Proving the ground-state spin of a linear bridge between formally t₂g⁴ and t₂g⁵ ions as the hopping varies

The cluster has eight orbitals and 13 electrons, with model parameters in eV:
- ions A and B: orbitals xz, yz and xy at ε = −26, with xz and yz raised by 0.5; U = 8, J = 1
- ligand L: orbitals x and y at ε = −6; U = 4, J = 1.2
Each atom has Σ εᵢnᵢ + U Σ nᵢ↑nᵢ↓, plus Kanamori's (U − 5J/2)nᵢnⱼ − 2J Sᵢ·Sⱼ + J(c†ᵢ↑c†ᵢ↓cⱼ↓cⱼ↑ + h.c.) for each pair of its orbitals. The hopping −t Σσ (c†ᵢσ cⱼσ + h.c.) has t = 0.4 for A(xz)–L(x), A(yz)–L(y), B(xz)–L(x) and B(yz)–L(y).

Let H(λ) be this Hamiltonian with every hopping multiplied by λ. E(S) is the finite model's lowest energy with 13 electrons and total spin S. Which spin is lowest at each point of 0.6 ≤ λ ≤ 2?

Lower bounds are rounded down, intervals where the spin is proved are rounded inwards, and those that contain a crossing outwards. Percentages come from the printed intervals.

Values on a grid prove nothing in between, but each E is a minimum of functions linear in λ, and so is concave. It therefore lies above the chord through any two lower bounds, between their points, and below the straight line ⟨H(λ)⟩ of any one trial state, whose slope is that state's hopping energy per unit λ. The lower bounds below come from verified Cholesky factorizations (the numbers of multiplets are 168 for S = 1/2 and 56 for S = 3/2; 0.1 s in all), and the lines from the lowest state at each point, rounded upwards.

λ | E(1/2) ≥ | line above E(1/2) | E(3/2) ≥ | line above E(3/2)
0.6 | −149.2514 | −148.8497 − 0.6694λ | −149.2640 | −148.8553 − 0.681λ
1 | −149.5481 | −148.7465 − 0.8015λ | −149.5593 | −148.7768 − 0.7823λ
1.3 | −149.7992 | −148.6678 − 0.8702λ | −149.8011 | −148.7254 − 0.8273λ
1.35 | −149.8430 | −148.6541 − 0.8805λ | −149.8426 | −148.717 − 0.8337λ
1.5 | −149.9774 | −148.612 − 0.9101λ | −149.9690 | −148.692 − 0.8513λ
2 | −150.4550 | −148.4585 − 0.9982λ | −150.4072 | −148.6089 − 0.899λ

The lines above E(1/2) from λ = 1.5 and 2 meet at λ ≈ 1.7423, at a height of −150.1977. The rival chord, under E(3/2), is at −150.1814 there and clears both ends too, so S = 1/2 on that whole interval. Between λ = 1.5 and 1.35, the chord under E(3/2) minus the line −148.612 − 0.9101λ above E(1/2) goes from 0.00815 to −0.001965, which gives S = 1/2 from 1.5 down to 1.380. The points were chosen one at a time, each near the middle of a long stretch that was still open. Using every interval's chords and the lines from its two ends, they decide this much:

point added | proved | share of the range left open
0.6 and 2 | S = 3/2 on (0.6, 0.66); S = 1/2 on (1.74, 2) | 77%
1 | S = 3/2 on (0.6, 1.08); S = 1/2 on (1.69, 2) | 44%
1.5 | S = 3/2 on (0.6, 1.14); S = 1/2 on (1.42, 2) | 20%
1.3 | S = 3/2 on (0.6, 1.326); S = 1/2 on (1.367, 2) | 2.9%
1.35 | S = 3/2 on (0.6, 1.338); S = 1/2 on (1.347, 2) | 0.64%

The quartet and the doublet cross somewhere in 1.338 ≤ λ ≤ 1.347. At λ = 1.35 their lines' slopes are −0.8337 and −0.8805, so raising λ favours the doublet.